Handy–Bessis bounds for the potential 1/r⁶ − 1/r⁴ + 0.5/r + 0.25r (four dimensions, ℓ = 0)

A particle in four dimensions has H = p² + V(r), with V = 1/r⁶ − 1/r⁴ + 0.5/r + 0.25r and ħ = 2m = 1. Its angular momentum is ℓ = 0. Bound the lowest level of this sector, E₀.

Bounds, including derived ones, are rounded outwards (lower ones down, upper ones up). Widths and widening factors come from the printed numbers.

The reduced radial function u obeys −u″ + Uu = Eu, with U = r⁻⁶ − r⁻⁴ + 0.75r⁻² + 0.5r⁻¹ + 0.25r, and vanishes at the origin faster than any power. The lowest state has no node, so μₜ = ∫rᵗu dr are the moments of a positive measure. For a test function h, (H − E)h = R with
  R = −h″ + (0.25r + 0.5r⁻¹ + 0.75r⁻² − r⁻⁴ + r⁻⁶ − E)h.
At E = E₀, ∫Ru dr = 0. Taking h = rᵗ for any integer t gives
  0.25μₜ₊₁ − Eμₜ + 0.5μₜ₋₁ − 0.25(2t + 1)(2t − 3)μₜ₋₂ − μₜ₋₄ + μₜ₋₆ = 0
With μ₀ = 1, in terms of E, μ₁, μ₋₁, μ₂, μ₋₂, μ₋₃ and μ₋₄,
  μ₋₆ = E − 0.25μ₁ − 0.5μ₋₁ − 0.75μ₋₂ + μ₋₄
  μ₋₇ = −0.75 + Eμ₁ − 0.75μ₋₁ + Eμ₋₁ − 0.25μ₂ − 0.5μ₋₂ + 2.25μ₋₃
  μ₋₅ = −0.5 + Eμ₁ − 0.75μ₋₁ − 0.25μ₂ + μ₋₃
  μ₋₈ = E − 0.25μ₁ − 0.75μ₋₁ − 0.75μ₋₂ + Eμ₋₂ − 0.5μ₋₃ + 6.25μ₋₄

Their Hankel matrix must be positive, also when weighted by r. Where that fails, some h has R > 0, which the integral above forbids at E₀. At E = 1.1,
  h = r³ − 15r² + 60r + 10
  h″ = 6r − 30
  R = 0.25r⁴ − 4.85r³ + 32r² − 76.25r + 37.75 + 49r⁻¹ + 22.5r⁻² − 59r⁻³ − 25r⁻⁴ + 60r⁻⁵ + 10r⁻⁶
R is positive for r > 0, with minimum 0.42 at r ≈ 2.37. As h > 0 too, the local energy E + R/h exceeds E, and E₀ > 1.1 (Barta).
At E = 1.2,
  h = r⁴ + 200r³ − 3000r² + 13000r − 8400 + 2000r⁻¹
  h″ = 12r² + 1200r − 6000 + 4000r⁻³
  R = 0.25r⁵ + 48.8r⁴ − 989.5r³ + 6938.75r² − 20250r + 20829 + 2950r⁻¹ − 2299r⁻² − 15300r⁻³ + 5400r⁻⁴ + 11000r⁻⁵ − 8400r⁻⁶ + 2000r⁻⁷
R is positive for r > 0, with minimum 47 at r ≈ 2.75. Also h > 0, so E₀ > 1.2.
At E = 1.45,
  h = r⁵ − 20r⁴ + 100r³ + 280r² − 2800r + 3300 − 1500r⁻¹ + 300r⁻²
  h″ = 20r³ − 240r² + 600r + 560 − 3000r⁻³ + 1800r⁻⁴
  R = 0.25r⁶ − 6.45r⁵ + 54.5r⁴ − 104.25r³ − 831r² + 4499r − 6890 + 1701r⁻¹ + 990r⁻² + 4925r⁻³ − 4595r⁻⁴ − 1300r⁻⁵ + 3000r⁻⁶ − 1500r⁻⁷ + 300r⁻⁸
R is positive for r > 0, with minimum 4.7 at r ≈ 1.59. Here h changes sign at r ≈ 0.676 and 6.36. Kept only where h < 0, so that hR < 0, the test function is a trial state of energy below E, so E₀ < 1.45.
The table has the best bounds found as more moments are used, each with an exactly checked h. Diagonalization guides the search for E. The interval's width is relative to the first excitation energy in this sector, E₁ − E₀ ≈ 0.616.

moments | matrix size | E₀ | width | seconds
r⁻⁵ to r³ | 5 | ≥ 0.88 | — | 0.02
r⁻⁶ to r⁴ | 6 | ≥ 1.14 | — | 0.03
r⁻⁷ to r⁵ | 7 | ≥ 1.23 | — | 0.04
r⁻⁸ to r⁶ | 8 | [1.24, 1.42] | 0.29 | 0.05
r⁻⁹ to r⁷ | 9 | [1.311, 1.42] | 0.18 | 0.05
r⁻¹¹ to r⁹ | 11 | [1.3279, 1.3361] | 0.013 | 0.08
r⁻¹³ to r¹¹ | 13 | [1.3305, 1.3328] | 0.0037 | 0.1
r⁻¹⁵ to r¹³ | 15 | [1.33205, 1.332198] | 2.4×10⁻⁴ | 0.2
r⁻¹⁷ to r¹⁵ | 17 | [1.332136, 1.332176] | 6.5×10⁻⁵ | 0.3
r⁻²¹ to r¹⁹ | 21 | [1.33214770, 1.33214827] | 9.3×10⁻⁷ | 0.5

With moments from r⁻¹¹ to r⁹: leaving out the matrix weighted by r widens the interval to [1.24, 1.353], by a factor of 14.

Let E* be the lowest level for ℓ = 1. With test functions h,
  R = −h″ + (0.25r + 0.5r⁻¹ + 3.75r⁻² − r⁻⁴ + r⁻⁶ − E)h
  0.25μₜ₊₁ − Eμₜ + 0.5μₜ₋₁ − 0.25(2t + 3)(2t − 5)μₜ₋₂ − μₜ₋₄ + μₜ₋₆ = 0
  μ₋₆ = E − 0.25μ₁ − 0.5μ₋₁ − 3.75μ₋₂ + μ₋₄
  μ₋₇ = −0.75 + Eμ₁ − 3.75μ₋₁ + Eμ₋₁ − 0.25μ₂ − 0.5μ₋₂ − 0.75μ₋₃
  μ₋₅ = −0.5 + Eμ₁ − 3.75μ₋₁ − 0.25μ₂ + μ₋₃
At E = 1.46,
  h = r⁴ − 200r² + 1300r − 1000 + 300r⁻¹
  h″ = 12r² − 400 + 600r⁻³
  R = 0.25r⁵ − 1.46r⁴ − 49.5r³ + 608.75r² − 2248r + 1834 + 3937r⁻¹ − 3399r⁻² − 775r⁻³ + 800r⁻⁴ + 1000r⁻⁵ − 1000r⁻⁶ + 300r⁻⁷
R is positive for r > 0, with minimum 48 at r ≈ 3.62. Also h > 0, so E* > 1.46.
At E = 1.8,
  h = r⁵ − 28r⁴ + 260r³ − 730r² − 900r + 3350 − 2400r⁻¹ + 600r⁻²
  h″ = 20r³ − 336r² + 1560r − 1460 − 4800r⁻³ + 3600r⁻⁴
  R = 0.25r⁶ − 8.8r⁵ + 115.9r⁴ − 680.75r³ + 1450r² + 1506.5r − 8329.5 + 2511r⁻¹ + 10984.5r⁻² − 2740r⁻³ − 5430r⁻⁴ + 1500r⁻⁵ + 2750r⁻⁶ − 2400r⁻⁷ + 600r⁻⁸
R is positive for r > 0, with minimum 8.2 at r ≈ 2.13. Here h changes sign at r ≈ 1.24 and 7.42, so E* < 1.8.
Moments from r⁻²¹ to r¹⁹ put E* in [1.6429417, 1.64294370], and E* − E₀ in [0.31079343, 0.31079600].